A one-dimensional cluster A₃B₂ with contact forces

The real line holds three bosons A of mass 1 and two bosons B of mass 1. H = Σpᵢ²/2mᵢ + Σgᵢⱼδ(xᵢ − xⱼ) over ten pairs (ħ = 1), where g(AA) = −3, g(AB) = −1 and g(BB) = −1. Is A₃B₂ stable, and where is the bottom E of its spectrum?

Decimal bounds, including those on the margin of stability, are rounded outwards (lower ones down, upper ones up). Percentages come from the printed bounds.

A pair of reduced mass μ has the cusp exp(−κ|x|), with κ = −μg: κ(AA) = 3 × 1/2 = 3/2, κ(AB) = 1 × 1/2 = 1/2 and κ(BB) = 1 × 1/2 = 1/2. So A₂ is bound at −½ × 3/2 × 3 = −9/4, AB is bound at −½ × 1/2 × 1 = −1/4 and B₂ is bound at −½ × 1/2 × 1 = −1/4.

Hall–Post: the internal kinetic energy is the sum of the pairs' relative ones with weights (mᵢ + mⱼ)/5, and each weight divides that pair's energy. That gives E ≥ −3 × (9/4)/(2/5) − 6 × (1/4)/(2/5) − (1/4)/(2/5) = −85/4 = −21.2500.

Barta: E is at least the least Hψ/ψ of any positive ψ. The product ψ of the ten cusps cancels every δ, and decays in each gap at the rate a = Σκ of the pairs spanning it. With vᵢ = −∂ᵢ ln ψ/mᵢ, the six orderings up to reflection have
ordering | a | v | Hψ/ψ = −Σ½mv² | probability
AAABB | 4, 5, 3, 2 | −4, −1, 2, 1, 2 | −8 − 1/2 − 2 − 1/2 − 2 = −13 | 4/13
AABAB | 4, 5, 5, 2 | −4, −1, 0, 3, 2 | −8 − 1/2 − 9/2 − 2 = −15 | 12/65
AABBA | 4, 5, 5, 4 | −4, −1, 0, 1, 4 | −8 − 1/2 − 1/2 − 8 = −17 | 6/65
ABAAB | 4, 5, 5, 2 | −4, −1, 0, 3, 2 | −8 − 1/2 − 9/2 − 2 = −15 | 12/65
ABABA | 4, 5, 5, 4 | −4, −1, 0, 1, 4 | −8 − 1/2 − 1/2 − 8 = −17 | 3/65
BAAAB | 2, 5, 5, 2 | −2, −3, 0, 3, 2 | −2 − 9/2 − 9/2 − 2 = −13 | 12/65
The least value, in AABBA and ABABA, proves E ≥ −17. The probabilities go as 1/Πa, halved for ABABA and BAAAB with no separate mirror image, and averaging gives E ≤ −929/65 ≤ −14.2923.

The v need not be a gradient. Squaring ∂ᵢ + mᵢvᵢ proves E ≥ −max Σ½mv² whenever the separation speeds of two neighbours, before and after their exchange, add up to at least −2g: 6 for AA, 2 for AB and 2 for BB. The optimum rounds to this, with v reversed and negated in mirror images.
ordering | v | Σ½mv²
AAABB | −4.17, −1.17, 1.83, 1.26, 2.26 | 14.40095
AABAB | −3.98, −0.98, 0.08, 2.65, 2.23 | 14.4013
AABBA | −3.84, −0.84, 0.08, 1.08, 3.5 | 14.437
ABAAB | −3.8, −1.12, −0.18, 2.82, 2.27 | 14.41605
ABABA | −3.63, −1.08, 0, 1.08, 3.63 | 14.3433
BAAAB | −2.32, −3, 0, 3, 2.32 | 14.3824
In AAABB, for instance, AA has 2 × 3 = 6, AB has −0.57 + 2.57 = 2 with AABAB and BB has 2 × 1 = 2. Hence E ≥ −14.437.

For an upper bound, let the rate in a gap depend freely on the two groups that it separates: a = 3.9 for A–A₂B₂, 2.2 for B–A₃B, 5.1 for A₂–AB₂, 5.1 for AB–A₂B and 3.4 for B₂–A₃.
ordering | probability | v | Σ½mv² | contacts Σga
AAABB | 0.2867 | −3.9, −1.2, 1.7, 1.2, 2.2 | 12.91 | −11.7 − 15.3 − 3.4 − 2.2 = −32.6
AABAB | 0.1911 | −3.9, −1.2, 0, 2.9, 2.2 | 14.95 | −11.7 − 5.1 − 5.1 − 2.2 = −24.1
AABBA | 0.1078 | −3.9, −1.2, 0, 1.2, 3.9 | 16.65 | −11.7 − 5.1 − 5.1 − 3.9 = −25.8
ABAAB | 0.1911 | −3.9, −1.2, 0, 2.9, 2.2 | 14.95 | −3.9 − 5.1 − 15.3 − 2.2 = −26.5
ABABA | 0.0539 | −3.9, −1.2, 0, 1.2, 3.9 | 16.65 | −3.9 − 5.1 − 5.1 − 3.9 = −18
BAAAB | 0.1694 | −2.2, −2.9, 0, 2.9, 2.2 | 13.25 | −2.2 − 15.3 − 15.3 − 2.2 = −35
The unrounded entries give E ≤ −14.3440, and sums of 3, 8 and 24 such functions, with identical particles told apart and then symmetrized, give −14.3622, −14.3708 and −14.3720 (2.9 s).

Against E ≤ −14.3720, relative gaps are 48% for Hall–Post, 18% for Barta and 0.21% for the unrounded v, whose bound is −14.4020 (20 ms). Uncertified, the optimum's multipliers (and the trial state) give probability 0.268 (0.278) to AAABB, 0.195 (0.193) to ABAAB and 0.193 (0.191) to AABAB, the trial state's three likeliest orderings, while ⟨δ⟩ is 2.16 (2.16) for AA, 1.36 (1.36) for AB and 1.17 (1.18) for BB.

The same bound on the fragments gives thresholds of at least −11.1600 for B + A₃B, −37/4 for B₂ + A₃, at least −4.9764 for A + A₂B₂, at least −3.4698 for AB + A₂B and −13/4 for A₂ + AB₂. So A₃B₂ is stable, by at least 3.2120, or about 22% of |E|.